The hyperfine ground state of a donor with 43 nuclei

A spin 1/2, S₁, has H = Σ A S₁·I (model values, MHz) with 1 × ³¹P (I = 1/2, A = 50), 6 × ²⁹Si (I = 1/2, A = 40), 12 × ²⁹Si (I = 1/2, A = 8) and 24 × ²⁹Si (I = 1/2, A = 6). Bound the lowest energy E₀.

Bounds are rounded outwards (lower ones down, upper ones up), term by term in the sums for δ. Errors come from the printed bounds.

E₀ is at least the sum of the minima of H's parts, and for spins a ≤ b a dot product lies between −a(b+1) and ab. Nucleus by nucleus, E₀ ≥ −50×(1/2)×(1/2 + 1) − 6×40×(1/2)×(1/2 + 1) − 12×8×(1/2)×(1/2 + 1) − 24×6×(1/2)×(1/2 + 1) = −397.5.

Call the groups' total spins S₂ to S₅. A star of bonds has no sign problem, so by Perron–Frobenius the ground state has each at its largest size, K = 1/2 for S₂, 6×1/2 = 3 for S₃, 12×1/2 = 6 for S₄ and 24×1/2 = 12 for S₅. Lieb–Mattis gives its total spin, S = |1/2 + 3 + 6 + 12 − 1/2| = 21. The collinear state gives E₀ ≤ −(1/2)×(50×1/2 + 40×3 + 8×6 + 6×12) = −132.5, and group by group E₀ ≥ −50×(1/2)×(1/2 + 1) − 40×(1/2)×(3 + 1) − 8×(1/2)×(6 + 1) − 6×(1/2)×(12 + 1) = −184.5.

Slice the couplings into nested layers, each with one coupling to a sum of spins S(…):
  10 S₁·S₂ ≥ −10×(1/2)×(1/2 + 1) = −7.5
  32 S₁·S(2,3) ≥ −32×(1/2)×(7/2 + 1) = −72
  2 S₁·S(2,3,4) ≥ −2×(1/2)×(19/2 + 1) = −10.5
  6 S₁·S(2,3,4,5) ≥ −6×(1/2)×(43/2 + 1) = −67.5
So E₀ ≥ −157.5.

For spin 1/2 and A > 0 the ground state has every group up and the central spin down, mixed with single flip-flops. Its energy is −ΣAK/2 − δ, where the secular equation reads δ = Σ A²K/(2ΣAK + 2δ − A). Here 2ΣAK = 530 and A²K = 50²×1/2 = 1250, 40²×3 = 4800, 8²×6 = 384, 6²×12 = 432. The right side falls with δ, so upper and lower bounds alternate, starting from half the largest A:
  δ ≤ 25 gives δ ≥ 1250/530 + 4800/540 + 384/572 + 432/574 ≥ 2.35 + 8.88 + 0.67 + 0.75 = 12.65
  δ ≥ 12.65 gives δ ≤ 1250/505.3 + 4800/515.3 + 384/547.3 + 432/549.3 ≤ 2.48 + 9.32 + 0.71 + 0.79 = 13.3
  δ ≤ 13.3 gives δ ≥ 1250/506.6 + 4800/516.6 + 384/548.6 + 432/550.6 ≥ 2.467 + 9.291 + 0.699 + 0.784 = 13.241
  δ ≥ 13.241 gives δ ≤ 1250/506.482 + 4800/516.482 + 384/548.482 + 432/550.482 ≤ 2.469 + 9.294 + 0.701 + 0.785 = 13.249
So E₀ ≥ −(530/4 + 13.249) = −145.749, and E₀ ≤ −145.741.

From above, couple spins of sizes a and b to c (a ⊗ b → c), step by step. In a coupled state Sᵢ acts as gᵢS(X) (projection theorem), with g = 1 at first. Joining X to Y adds the energy G times the product S(X)·S(Y), where G = Σ A gᵢgⱼ over the bonds between them:
  Align S(2,3,4) to 19/2: g = 1/19 for spin 1/2, 6/19 for spin 3 and 12/19 for spin 6.
  S₁ with S(2,3,4), 1/2 ⊗ 19/2 → 9: product (90 − 0.75 − 99.75)/2 = −5.25, G = 50×(1/19) + 40×(6/19) + 8×(12/19) = 386/19, energy −4053/38; g scales by (0.75 − 5.25)/90 = −1/20 and 21/20.
  S(1,2,3,4) with S₅, 9 ⊗ 12 → 21: product (462 − 90 − 156)/2 = 108, G = 6×(−1/20) = −0.3, energy −32.4.
So E₀ ≤ −4053/38 − 32.4 < −139.05, with S = 21.

Diagonalizing 5 states certifies −145.7463 ≤ E₀ ≤ −145.7462 MHz. Measured from the upper end, and relative to the 13.2462 that it gains below the collinear state, the errors are 1901% for nuclei, 293% for groups, 89% for layers, 0.021% for δ's lower bound on E₀ and 51% for the coupled state. At total Sᶻ = 21, ⟨Sᶻ⟩ ≈ −0.451 for S₁, 0.491 for S₂, 2.966 for S₃, 5.998 for S₄ and 11.997 for S₅, which add up to it apart from rounding.